Gap of a valence-bond solid of spin 3

An infinite chain repeats the sites A, B, of spins 3, 3. H = Σhᵢ has P(6) on AB and P(2) + 2P(3) + 3P(4) + 4P(5) + 5P(6) on BA, where P(J) projects two neighbours on total spin J. Bound the bulk gap Δ.

All bounds are rounded outwards (lower ones down, upper ones up). The percentage width comes from the printed bounds, as does the percentage after “at least”, which is rounded down.

The ground state Ω has n = 1, 5 spin-½ singlets on AB, BA, which caps J at 5, 1, and is unique by the AKLT argument. With x = Sᵢ·Sᵢ₊₁:
AB: J = 0, 1, 2, 3, 4, 5, 6 has x = −12, −11, −9, −6, −2, 3, 9, so h = (x + 12)(x + 11)(x + 9)(x + 6)(x + 2)(x − 3)/7484400
BA: J = 0, 1, 2, 3, 4, 5, 6 has x = −12, −11, −9, −6, −2, 3, 9, so h = (x + 12)(x + 11)(15x⁴ − 98x³ − 286x² − 2787x + 36126)/1247400

Upper bounds. The single mode ΣuᵢSᵢᶻΩ is orthogonal to Ω. Sᵢᶻ raises a bond's total spin J by at most 1, so the bond costs K|uᵢ − uᵢ₊₁|², with K the product of the top J's probability, the mean squared matrix element and the first penalty. Correlations are ⟨SᵢᶻSⱼᶻ⟩ = (Sᵢ+1)(Sⱼ+1)/3 times −n/(n+2) for each bond between.
bond | J: probability | squared element | K | −n/(n+2)
AB | 0: 1/21, 1: 20/147, 2: 10/49, 3: 5/21, 4: 11/49, 5: 22/147 | 5 → 6: 13/22 | 13/147 | −1/3
BA | 0: 3/7, 1: 4/7 | 1 → 2: 5/2 | 10/7 | −5/7
For uᵢ = (−1)ⁱ a cell has energy 892/147 and squared norm 88/3, so Δ ≤ 223/1078. Optimizing a plane wave that alters Ω's matrix-product tensors on 1, 2 sites (16, 184 parameters, 0.2 s) gives Δ ≤ 0.141, 0.112 at a phase per cell of 0. On 1 site, waves with Sᶻ = 0, 1, 2 give 0.141, 0.141, 0.545.

On three sites the penalized spins of the two bonds overlap by 6j symbols. The lowest sectors of h₁ + h₂ with several states in which both bonds can be penalized:
sites | total spin | bond spins | overlaps | least nonzero level
ABA | 3 | 6 × 2,3,4,5,6 | [[5√65/84,√91/42,3√13/154,√143/924,1/924]] | 0.4817
ABA | 4 | 6 × 2,3,4,5,6 | [[√65/12,√1001/66,√195/66,√55/132,1/132]] | 0.1612
ABA | 5 | 6 × 2,3,4,5,6 | [[√1430/66,√2002/66,3√10/22,√110/66,1/33]] | 1089E⁵ − 17424E⁴ + 106819E³ − 311022E² + 424517E − 212559 = 0, E = 1.195
ABA | 6 | 6 × 3,4,5,6 | [[√462/33,3√6/11,2√33/33,1/11]] | 363E⁴ − 5445E³ + 29870E² − 70738E + 60672 = 0, E = 2.254
ABA | 7 | 6 × 4,5,6 | [[2√17/11,√187/22,5/22]] | 484E³ − 6292E² + 26867E − 37585 = 0, E = 3.346
ABA | 8 | 6 × 5,6 | [[√3/2,1/2]] | 9/2
BAB has the same least levels as ABA.
Over all sectors, listed or not, the nonzero levels are at least 0.1612 on ABA and BAB. As H² ≥ Σ(hᵢ + hᵢ₊₁)² − Σhᵢ², and h² is at most its largest weight times h, H² ≥ γH holds with γ, set by BA, equal to 0.1612 + 0.1612 − 5, which is not positive.

Lower bounds. Let εₘ be the least nonzero level of m consecutive terms with open ends. Terms more than 1 apart commute, so their products are ≥ 0, and ‖h‖ ≤ 5. Squaring the block and adding its translates, as Knabe did, then gives Δ ≥ (mεₘ − 5)/(m − 1), which no length below makes positive. More flexibly, a semidefinite program makes Σᵢⱼhᵢhⱼ/(m − |i − j|) − γΣhᵢ/m + Y⊗1 − 1⊗Y ≥ 0 on the block, where Y acts on the excited states of m − 1 terms, within each total spin. Over all translates Y cancels and only distant products are missing, so H² ≥ γH and Δ ≥ γ.
m | largest matrix | εₘ ≥ | its total spin and sites | unknowns in Y | γ | seconds
2 | 7 | 0.1612 | 4, ABA | 6 | fails (≈ −0.81) | 0.08
3 | 33 | 0.1456 | 1, BABA | 188 | fails (≈ −0.012) | 0.7
4 | 189 | 0.1341 | 4, ABABA | 5778 | 0.0980 | 49

What mattered at m = 4. Each version of that inequality is limited by a worst block state (uncertified), whose products at distance 0, 1, … add up to about the best γ, in units of its energy. With Y = 0 it has 18, 32, 32, 18% of its energy on successive terms (averaged over degenerate states), whereas Y forces equal shares, on average over where the block starts.
version | % of its energy in the leading parts of h | products by distance | γ
Y = 0 | AB(6): 54, BA(2): 39, BA(3): 6, BA(4): 1, the rest: <1 | 1.075, −1.344, 0.159, 0.003 | none
no products beyond distance 1 | AB(6): 55, BA(2): 34, BA(3): 10, BA(4): 1, the rest: <1 | 1.121, −1.366 | none
full | AB(6): 56, BA(2): 39, BA(3): 5, the rest: <1 | 1.0514, −1.1380, 0.1802, 0.0045 | 0.0980

So 0.0980 ≤ Δ ≤ 0.112, a width of 13% of the upper bound. The bound from the best explicit u above is too high by at least 84%.